The Lipkin–Meshkov–Glick model with 100 fermions: bounds from sums of squares

100 fermions occupy two 100-fold levels a distance 50 apart, in the multiplet of largest quasi-spin. They have the pair-scattering term −(S₊² + S₋²)/2. On the 101 states of S = 50, with [S_x, S_y] = iS_z,
H = −S_x² + S_y² + 50 S_z.
Bound the lowest eigenvalue E.

Bounds are rounded outwards (lower ones down, upper ones up). Gaps and percentages come from the printed numbers, unless stated otherwise.

A coherent state along the unit vector n has ⟨S_x²⟩ = 2475 n_x² + 25, so ⟨H⟩ = −2475 n_x² + 2475 n_y² + 2500 n_z. At n = (√0.744975, 0, −0.505), E ≤ −3106.31. At the unrounded minimum the curvatures of ⟨H⟩/S are 73.75 and 198.0, so harmonic fluctuations would lower its −3106.313 by (√198.0 − √73.75)²/4, to −3113.830 (uncertified). With m the projection on the unrounded best n, the states m = 49 and 48 lie 136 and 270 above m = 50, and |⟨50|H|48⟩| ≈ 44.2. Mixing m ≥ 48 gives E ≤ −3113.368, m ≥ 46 gives E ≤ −3113.971, m ≥ 42 gives E ≤ −3114.038 and m ≥ 34 gives E ≤ −3114.040.

Berezin–Lieb. H is an integral over coherent-state projectors, which resolve the identity, of a function found by S_x → 51 n_x and S_x² → 51·51.5 n_x² − 25.5. So E is at least that function's minimum on the sphere. The function is −2626.5 n_x² + 2626.5 n_y² + 2550 n_z. Adding 2626.5 (n² − 1) and completing squares, E ≥ −2626.5 − 1275²/2626.5 ≥ −3245.44.

Real squares. Adding 1 times the Casimir S_x² + S_y² + S_z² = 2550 gives H + 2550 = 2 S_y² + S_z² + 50 S_z. Completing each square, E ≥ −2550 − 25² ≥ −3175.00. Equality would need the sharp values S_y = 0 and S_z = −25, against ΔS_x ΔS_y ≥ |⟨S_z⟩|/2 = 12.5.

Complex squares are positive too, and bring in the commutators:
A = 0.0002 S_x − 0.02 iS_y, A†A = 0.00000004 S_x² + 0.0004 S_y² + 0.000004 S_z,
B = 1.0002 S_z + 24.99, B†B = 1.00040004 S_z² + 49.989996 S_z + 624.5001.
With 1.0002 times the Casimir,
H + 2550.51 = 0.0002 S_x² + 2.0002 S_y² + 1.0002 S_z² + 50 S_z = A†A/0.0002 + B†B/1.0002 + r S_y² − 24.99²/1.0002,
where r = 2.0002 − 0.02²/0.0002 ≈ 0.00020 > 0. So E ≥ −2550.51 − 24.99²/1.0002 ≥ −3174.89.

Diagonalization gives E ≤ −3114.04002, which is about 7.73 below the best coherent state's −3106.313. Gaps are shares of that 7.73. The ground state's unrounded moments give ⟨A†A/0.0002⟩ ≈ 30, ⟨B†B/1.0002⟩ ≈ 31 and ⟨r S_y²⟩ ≈ 0.0030. The harmonic estimate is too high by 2.7%. The best sums of squares of polynomials of degree d in the spin give these bounds, beside the (uncertified) moments of their dual solutions. Each row has its own certificate, which isn't printed, so d = 1 can beat the rounded squares above.
d | operators | E ≥ | gap | ⟨S_x²⟩ | ⟨S_y²⟩ | ⟨S_z²⟩ | ⟨S_z⟩ | time
1 | 4 | −3174.83773 | 787% | 1925.35 | 0.08 | 624.57 | −24.99 | 20 ms
2 | 9 | −3114.52482 | 6.3% | 1856.79 | 14.58 | 678.64 | −25.45 | 50 ms
3 | 16 | −3114.04369 | 0.047% | 1858.00 | 15.08 | 676.92 | −25.42 | 0.2 s
4 | 25 | −3114.04012 | 0.0013% | 1858.06 | 15.09 | 676.86 | −25.42 | 0.4 s
exact | – | −3114.04003 | – | 1858.06 | 15.09 | 676.86 | −25.42 | –

For other spins, with the linear terms multiplied by S/50, the energy, that scale and each method's gap are below. The row S = 50 uses the figures above, and the others unrounded ones.
S | E ≤ | scale | Berezin–Lieb | real squares | d = 1 | d = 2
25/2 | −192.87 | 2.19 | 1543% | 682% | 675% | 23%
25 | −775.92 | 3.98 | 1667% | 762% | 758% | 13%
50 | −3114.04 | 7.73 | 1700% | 789% | 787% | 6.3%
100 | −12477.79 | 15.2 | 1716% | 802% | 801% | 3.1%